Concavity in a coupling for atoms coupled to cavities on two tetrahedra that share a corner

The bonds ⟨ij⟩ are 1–2, 1–3, 1–4, 2–3, 2–4, 3–4, 4–5, 4–6, 4–7, 5–6, 5–7, 6–7. N bosonic excitations hop by −Σ t(bᵢ†bⱼ + bⱼ†bᵢ). On sites 1, 2, 3, 5, 6 and 7 a two-level atom holds at most one, at energy δ, and elsewhere a cavity holds any number, at energy 0. Bound the lowest eigenvalue E(δ) over the whole range given, and at its midpoint the ground-state mean O of dH/dδ, which is the number of excited atoms.
  (a) N = 3; t = 3; −2 ≤ δ ≤ 4
  (b) N = 3; t = 2; −2 ≤ δ ≤ 4
  (c) N = 3; t = 3; −3 ≤ δ ≤ −1

Bounds are rounded outwards (lower ones down, upper ones up). Percentages come from the rounded numbers as printed.

(a) Use the symmetric wavefunction ψ of the N positions, labelled by the sites' occupations. A hop from a site with n bosons then carries a factor n. No off-diagonal element is positive, so by Perron–Frobenius some ground state is nonnegative and has every symmetry. Up to the site permutations (1 5 2 6 3 7) and (1 2), the amplitudes (with their weights) are ψ₁ on 1110000 (12), ψ₂ on 1101000 (36), ψ₃ on 1100100 (108), ψ₄ on 1002000 (18), ψ₅ on 1001100 (54), ψ₆ on 0003000 (1). The weight w counts the configurations that share an amplitude, times N!/Π nᵢ!. H is symmetric for the squared norm Σ wψ², and ⟨H⟩ = Σ wψ(Hψ)/Σ wψ². On the amplitudes, H acts as
  (Hψ)₁ = 3δψ₁ − 9ψ₂
  (Hψ)₂ = −3ψ₁ + (−6 + 2δ)ψ₂ − 9ψ₃ − 6ψ₄
  (Hψ)₃ = −3ψ₂ + (−12 + 3δ)ψ₃ − 6ψ₅
  (Hψ)₄ = −12ψ₂ + (−6 + δ)ψ₄ − 18ψ₅ − 3ψ₆
  (Hψ)₅ = −12ψ₃ − 6ψ₄ + (−12 + 2δ)ψ₅
  (Hψ)₆ = −54ψ₄

For any positive ψ, the lowest level is a weighted average of the entry-by-entry ratios Hψ/ψ, as the overlap of ψ with that nonnegative ground state shows. So the least ratio is a lower bound (Barta). Barta's bound at the two ends:
  at δ = −2, ψ = (6, 15, 13, 31, 22, 53) gives Hψ = (−171, −471, −411, −983, −694, −1674) and E ≥ −983/31 ≥ −31.71
  at δ = 4, ψ = (2, 4, 2, 11, 5, 27) gives Hψ = (−12, −82, −42, −241, −110, −594) and E ≥ −22
A minimum of linear functions is concave, so in between E lies above the chord through these bounds: E ≥ −28.474 + 1.618δ, with its left end kept and its slope rounded down.

The trial state (1, 3, 2, 7, 4, 14) gives
  E ≤ [−324 − 8748 − 12312 − 24192 − 24624 − 5292 + (36 + 648 + 1296 + 882 + 1728)δ]/(12 + 324 + 432 + 882 + 864 + 196) = (−75492 + 4590δ)/2710,
so −26.856 ≤ E(1) ≤ −26.16. The midpoint's ground state is a trial state at both ends, so E(midpoint ± s) ≤ E(midpoint) ± sO. Thus (−22 + 26.16)/3 ≤ O ≤ (−26.16 + 31.71)/3, or 1.386 ≤ O ≤ 1.850. Numerically (uncertified) E(1) ≈ −26.184 and O ≈ 1.652, so the range is 28% of |O|.

(b) Now
  (Hψ)₁ = 3δψ₁ − 6ψ₂
  (Hψ)₂ = −2ψ₁ + (−4 + 2δ)ψ₂ − 6ψ₃ − 4ψ₄
  (Hψ)₃ = −2ψ₂ + (−8 + 3δ)ψ₃ − 4ψ₅
  (Hψ)₄ = −8ψ₂ + (−4 + δ)ψ₄ − 12ψ₅ − 2ψ₆
  (Hψ)₅ = −8ψ₃ − 4ψ₄ + (−8 + 2δ)ψ₅
  (Hψ)₆ = −36ψ₄

Barta's bound at the two ends:
  at δ = −2, ψ = (7, 17, 16, 33, 25, 53) gives Hψ = (−144, −378, −358, −740, −560, −1188) and E ≥ −740/33 ≥ −22.43
  at δ = 4, ψ = (2, 6, 3, 20, 8, 56) gives Hψ = (−12, −78, −32, −256, −104, −720) and E ≥ −13
The chord gives E ≥ −19.288 + 1.571δ, with its left end kept and its slope rounded down.

The trial state (1, 3, 2, 7, 4, 15) gives
  E ≤ [−216 − 5832 − 8208 − 16380 − 16416 − 3780 + (36 + 648 + 1296 + 882 + 1728)δ]/(12 + 324 + 432 + 882 + 864 + 225) = (−50832 + 4590δ)/2739,
so −17.717 ≤ E(1) ≤ −16.88. The ends then give (−13 + 16.88)/3 ≤ O ≤ (−16.88 + 22.43)/3, or 1.293 ≤ O ≤ 1.850. Numerically E(1) ≈ −16.913 and O ≈ 1.603, so the range is 35% of |O|.

(c) Now
  (Hψ)₁ = 3δψ₁ − 9ψ₂
  (Hψ)₂ = −3ψ₁ + (−6 + 2δ)ψ₂ − 9ψ₃ − 6ψ₄
  (Hψ)₃ = −3ψ₂ + (−12 + 3δ)ψ₃ − 6ψ₅
  (Hψ)₄ = −12ψ₂ + (−6 + δ)ψ₄ − 18ψ₅ − 3ψ₆
  (Hψ)₅ = −12ψ₃ − 6ψ₄ + (−12 + 2δ)ψ₅
  (Hψ)₆ = −54ψ₄

Barta's bound at the two ends:
  at δ = −3, ψ = (7, 17, 16, 33, 25, 53) gives Hψ = (−216, −567, −537, −1110, −840, −1782) and E ≥ −370/11 ≥ −33.64
  at δ = −1, ψ = (5, 14, 11, 31, 20, 56) gives Hψ = (−141, −412, −327, −913, −598, −1674) and E ≥ −299/10 = −29.9
The chord gives E ≥ −28.03 + 1.87δ.

The trial state (1, 3, 3, 7, 5, 12) gives
  E ≤ [−324 − 9720 − 24300 − 25704 − 37260 − 4536 + (36 + 648 + 2916 + 882 + 2700)δ]/(12 + 324 + 972 + 882 + 1350 + 144) = (−101844 + 7182δ)/3684,
so −31.770 ≤ E(−2) ≤ −31.54. The ends then give (−29.9 + 31.54) ≤ O ≤ (−31.54 + 33.64), or 1.640 ≤ O ≤ 2.100. Numerically E(−2) ≈ −31.572 and O ≈ 1.938, so the range is 24% of |O|.